Weighted clusters for the spin-1 Heisenberg model in a field on a five-coordinated tetragonal net, J = (0.8, 1, 0.4), h = 3

Spins 1 sit on an infinite five-coordinated tetragonal net. Its 3D cell has four sites (A1 to A4), and A4(0,1,1) is A4 shifted by (0,1,1) cells. Each cell's ten bonds form three symmetry classes:
class 1, J₁ = 0.8: A1–A4, A1–A4(0,1,1), A2–A3(0,1,0), A2–A3(0,0,1) (making chains)
class 2, J₂ = 1: A1–A2, A1–A3(1,0,1), A2–A4(−1,1,0), A3–A4 (making chains)
class 3, J₃ = 0.4: A1–A4(0,0,1), A2–A3 (making dimers)
H = Σ J Sᵢ·Sⱼ − h Σ Sᶻᵢ counts each bond once, with h = 3 and ħ = 1. Bound the ground-state energy per site, e.

Bounds are rounded outwards (lower ones down, upper ones up). Unless stated otherwise, gaps and percentages come from the printed numbers.

Let c₁, c₂, c₃ be the means of ⟨S·S⟩ over each class and m that of ⟨Sᶻ⟩ over the sites. Then e = 0.8 c₁ + c₂ + 0.2 c₃ − 3m. Let each bond take the field 0.75 |J| from each end. One bond has S·S = −2, −1, 1 at total spin 0, 1, 2, and its lowest levels there are −1.6, −1.4, −0.4 in class 1; −2, −1.75, −0.5 in class 2; −0.8, −0.7, −0.2 in class 3. Term by term, e ≥ −1.6 − 2 − (1/2) × 0.8 = −4.0000.

Any state bounds e from above. These repeat a unit along the given cell vectors, perhaps with commuting or disjoint gates on top, so that interval arithmetic can evaluate them on the infinite lattice.
optimized unit | repeated by | e ≤
eight unentangled spins | (2,−1,1) (0,1,0) (0,0,1) | −2.5625 + 10⁻⁶
eight spins with 20 commuting gates exp(−iθSᶻSᶻ), one a bond, in local axes | (2,−1,1) (0,1,0) (0,0,1) | −2.7290
one 10-site and one 6-site cluster | (2,−1,0) (0,1,0) (0,0,2) | −2.6643
one 10-site and one 6-site cluster joined by five 3-site gates | (2,−1,0) (0,1,0) (0,0,2) | −2.7188

For Anderson's cluster bound, spread one cell's total couplings, 3.2 for c₁, 4 for c₂, 0.8 for c₃ and −12 for m, over the matching terms in a cluster, to make an operator W. Averaged over its symmetry copies, ⟨W⟩ = 4e in the ground state, so e ≥ λ/4 for its lowest eigenvalue λ. The weights can be tuned, and other terms added with weights that cancel over equivalent places, since neither changes that average. These are five of 28 clusters tried with tuned weights, each the best trade-off of bound and simplicity in its size range, except III, picked as a weaker contrast:
I, a class-3 bond with three of its eight neighbours: A1, A4(0,0,1), A3(0,0,1), A2, A3(1,0,1)
II, A1 with its five neighbours: A1, A4(0,0,1), A2, A3(1,0,1), A4, A4(0,1,1)
III, a class-3 bond with four of its eight neighbours: A1, A4(0,0,1), A2, A3(0,0,1), A3(1,0,1), A2(1,−1,1)
IV, A1 with four of its five neighbours and two further sites: A1, A2, A3(1,0,1), A4, A4(0,1,1), A3, A2(1,0,1)
V, A1 with its five neighbours and two further sites: A1, A4(0,0,1), A2, A3(1,0,1), A4, A4(0,1,1), A3, A2(1,0,1)

The table has certified lower bounds on e, with the number of free weights in brackets. The gap is from a row's best bound to the best trial state's energy, relative to that energy's magnitude, 2.7290.
cluster | sites | bonds by class | equal weights | tuned weights | added one- and two-site terms | added three-site terms | gap | seconds
I | 5 | 1+3+1 | −3.4745 | −3.1726 (6) | −3.1423 (35) | −3.1305 (99) | 15% | 3
II | 6 | 2+2+1 | −4.4297 | −2.9282 (3) | −2.9102 (14) | none free | 6.6% | 2
III | 6 | 2+4+1 | −3.1209 | −3.1195 (1) | −3.1185 (3) | none free | 14% | 2
IV | 7 | 2+4+2 | −3.3597 | −2.9692 (4) | −2.9374 (20) | −2.9365 (48) | 7.6% | 6
V | 8 | 2+4+3 | −3.5910 | −2.9081 (6) | −2.8680 (34) | not run | 5.1% | 8
On V, tuned weights close 79% of the gap from −3.5910 and added one- and two-site terms 4.7%. The 6 sites of II beat the 7 of IV by 0.0263.

Number the sites of II from 1 to 6. Each row's terms share its weight evenly.
for | terms | equal weight | mean in a ground state of that W | tuned weight
c₁ | 1–5, 1–6 | 3.2 | −1.187 | 3.2
c₂ | 1–3, 1–4 | 4 | −1.283 | 4
c₃ | 1–2 | 0.8 | −0.985 | 0.8
m | 1 | −2 | −0.785 | −6.6
m | 2 | −2 | 0.990 | −0.5
m | 3, 4 | −4 | 0.938 | −2.8
m | 5, 6 | −4 | 0.960 | −2.1
Equal weights let m be −0.785 on site 1 but 0.990 on the equivalent site 2. Tuning gives these two terms the weights −6.6 and −0.50, and both means become 0.333 in a mixture of the tuned W's lowest states. For total Sᶻ = 0, 1, 2, 3, 4, W's lowest levels are −11.5192, −11.6668, −11.7143, −11.6161, −11.2482, and no other sector goes below the least of them. With these rounded weights, interval Cholesky factorization proves W ≥ −11.7143, so e ≥ −2.9286. The table's −2.9282 comes from a separate certificate, with the weights tuned to seven decimals.

That optimum still tells apart operators that the lattice makes equivalent. Added terms equalize the sets (a), (b) and (c) in turn, each the best of up to four tried, using five of the eleven further free weights.
set | added terms | mean just before its turn | weight
(a) | (Sᶻ₁)² | 0.592 | 1.5
(a) | (Sᶻ₂)² | 0.489 | −0.6
(a) | (Sᶻ₃)², (Sᶻ₄)² | 0.525 | −0.6
(a) | (Sᶻ₅)², (Sᶻ₆)² | 0.518 | −0.3
(b) | Sᶻ₂Sᶻ₃, Sᶻ₂Sᶻ₄ | 0.011 | −1.3
(b) | Sᶻ₃Sᶻ₅, Sᶻ₄Sᶻ₆ | 0.035 | 1.3
(c) | SˣSˣ + SʸSʸ on 2–3, 2–4 | 0.957 | −1.5
(c) | SˣSˣ + SʸSʸ on 3–5, 4–6 | 0.967 | 1.5
The seven earlier weights are now 3.2, 4, 0.8, −6.9, −0.4, −2.7, −2. With this rounding, W ≥ −11.6444, so e ≥ −2.9111, a gain of 0.0175. With unrounded weights, the three steps bring 79%, 4% and 17% of the gain. The table's −2.9102 comes from a separate certificate, with all 14 free weights tuned to seven decimals.

The best lower bound is the table's entry for V with added one- and two-site terms, whose certificate isn't printed. So −2.8680 ≤ e ≤ −2.7290, which is 0.1665 to 0.3055 below the unentangled state's −2.5625.
uncertified mean | optimum of cluster V | best trial state | difference × coefficient in e
c₁ | −0.9154 | −0.8433 | 0.0577
c₂ | −0.9778 | −0.8880 | 0.0898
c₃ | −0.8231 | −0.7623 | 0.0122
m | 0.3310 | 0.3380 | −0.0210
The last column adds up to 0.1387, which differs from cluster V's gap of 0.1390 owing to rounding.

Retuning cluster II, without added terms, at other values of h gives these bounds, beside its uncertified means:
h | e ≥ | c₁ | c₂ | c₃ | m
0 | −2.4297 | −1.19 | −1.28 | −0.99 | 0.00
1 | −2.4845 | −1.16 | −1.25 | −0.97 | 0.11
2 | −2.6492 | −1.08 | −1.17 | −0.90 | 0.22
4 | −3.3118 | −0.74 | −0.78 | −0.62 | 0.45
5 | −3.8100 | −0.54 | −0.57 | −0.44 | 0.55
7 | −5.1667 | 0.33 | 0.33 | 0.33 | 0.83
Used as a trial state at another h, the original ground state has energy e + (−m)(h − 3), which can't be below that row's bound. Since e ≤ −2.7290, h = 5 gives m ≤ (−3.8100 + 2.7290)/(−2) ≤ 0.541 and h = 1 gives m ≥ (−2.4845 + 2.7290)/2 ≥ 0.122.